One electron on the bare nuclei of C₃H₅NSi (SMILES N#C/C=C/[SiH3])

The 10 nuclei of C₃H₅NSi are fixed by this idealized Z-matrix, in bohr and degrees:
N1
C2 N1 2.2
C3 C2 2.7 N1 180
C4 C3 2.55 C2 122
Si5 C4 3.45 C3 126 C2 180
H6 C3 2.05 C2 116 C4 180
H7 C4 2.05 C3 121 C2 0
H8 Si5 2.8 C4 110 C3 120
H9 Si5 2.8 C4 110 C3 −120
H10 Si5 2.8 C4 109 C3 0
One nonrelativistic electron in ℝ³ has H = −½Δ − Σ Zᵢ/rᵢ in atomic units. We enclose the deepest levels of this ion, C₃H₅NSi⁴³⁺.

Bounds are rounded outwards (lower ones down, upper ones up). Percentages come from the printed numbers.

Near a nucleus Z, the other 9 attract by Φ + U₁ + U₂ + …, where the multipole Uₗ has the angular mean square (Mₗrˡ)²/(2l+1), so M₁ is the field. Its 1s level should be near e = −Z²/2 − Φ. Distances are shown rounded, but all sums use them unrounded.
Si5: Φ = 7/9.99 + 6/7.87 + 6/5.36 + 6/3.45 + 1/5.76 + 1/4.65 + 3×1/2.8 ≈ 5.782, so e ≈ −103.782. The fields, 0.50 from C4, 0.21 from C3, 0.13 from H8, 0.13 from H9 and 5 more, combine to M₁ = 0.804; M₂ = 0.161 and M₃ = 0.077.

Cutting space into disjoint balls and their exterior, with Neumann conditions, lowers every level. For a nucleus alone in a ball of radius d, the slopes of hydrogen's regular s and p solutions at Zd give floors, in units of Z²: Si (d = 1) has its first two levels above −0.501×196 and −0.127×196; N (d = 0.7) has no level under −0.508×49; C (d = 0.7) has no level under −0.522×36; H (d = 0.6) has no level under −2.557. In N1's ball the others attract by at most Σ Z/(distance − 0.7) ≈ 6/1.5 + 6/4.2 + 6/5.91 + 14/9.29 + 1/5.38 + 1/5.95 + 2×1/10.7 + 1/10.1, which rounds up to 8.6. The exterior's potential is harmonic, so it is lowest on some ball's surface. For each ball, here are that attraction, the floors under its first two levels, and the floor under the potential on its surface.
ball | others | first | second | surface
N1 | 8.6 | −33.5 | – | −18.6
C2 | 12.1 | −30.9 | – | −20.7
C3 | 12.5 | −31.3 | – | −21.1
C4 | 12.8 | −31.6 | – | −21.4
Si5 | 7.7 | −105.9 | −32.6 | −21.7
H7 (the worst H) | 12.6 | −15.2 | – | −14.3
So at most one level lies under ρ = −33.5, set by N1's first level, and the ground energy is at least −105.9, against −968 for the united atom. The balls tried give no ρ a full hartree above the 1s levels of C and N, so those aren't enclosed.

With that count, Temple's lower bound lies about σ²/(−33.5 − e) under the energy of a trial function with variance σ². A plain 1s has σ² ≈ M₁²/Z² + 9M₂²/2Z⁴ + 45M₃²/Z⁶. The factor 1 + Σ Uₗ(1/(lZ²) + r/((l+1)Z)), over l ≤ L, cancels those multipoles and gains about 9M₁²/4Z⁴ + 15M₂²/2Z⁶ + 525M₃²/8Z⁸.
Si5: σ² ≈ 0.804²/196 + 0.161²/8537 + 0.077²/167323 ≈ 0.0033, and with every remainder bounded it is at most 0.0034, costing 0.0034/70.3 = 4.8×10⁻⁵. Polarizing gains 3.8×10⁻⁵ + 2.6×10⁻⁸ + 2.6×10⁻¹⁰, and leaves σ² ≤ 3.4×10⁻⁶, 4.8×10⁻⁸, 1.1×10⁻⁸ for L = 1, 2, 3.

Temple's and Ritz's bounds take 80 ms of interval arithmetic. The table has the level's enclosure without polarization, its widths before rounding as L grows, and the best enclosure.
level | near | L=0 | widths at L=1, 2, 3 | best | width/Φ
1 | Si5 | [−103.781709, −103.781661] | 5×10⁻⁸, 7×10⁻¹⁰, 1×10⁻¹⁰ | [−103.781699378, −103.781699377] | 2×10⁻⁸%

To more digits Si5's e is in [−103.7816615, −103.7816614], so level 1 lies between 3.78×10⁻⁵ and 3.80×10⁻⁵ below it. The balls' −105.9 was 2.0% too low.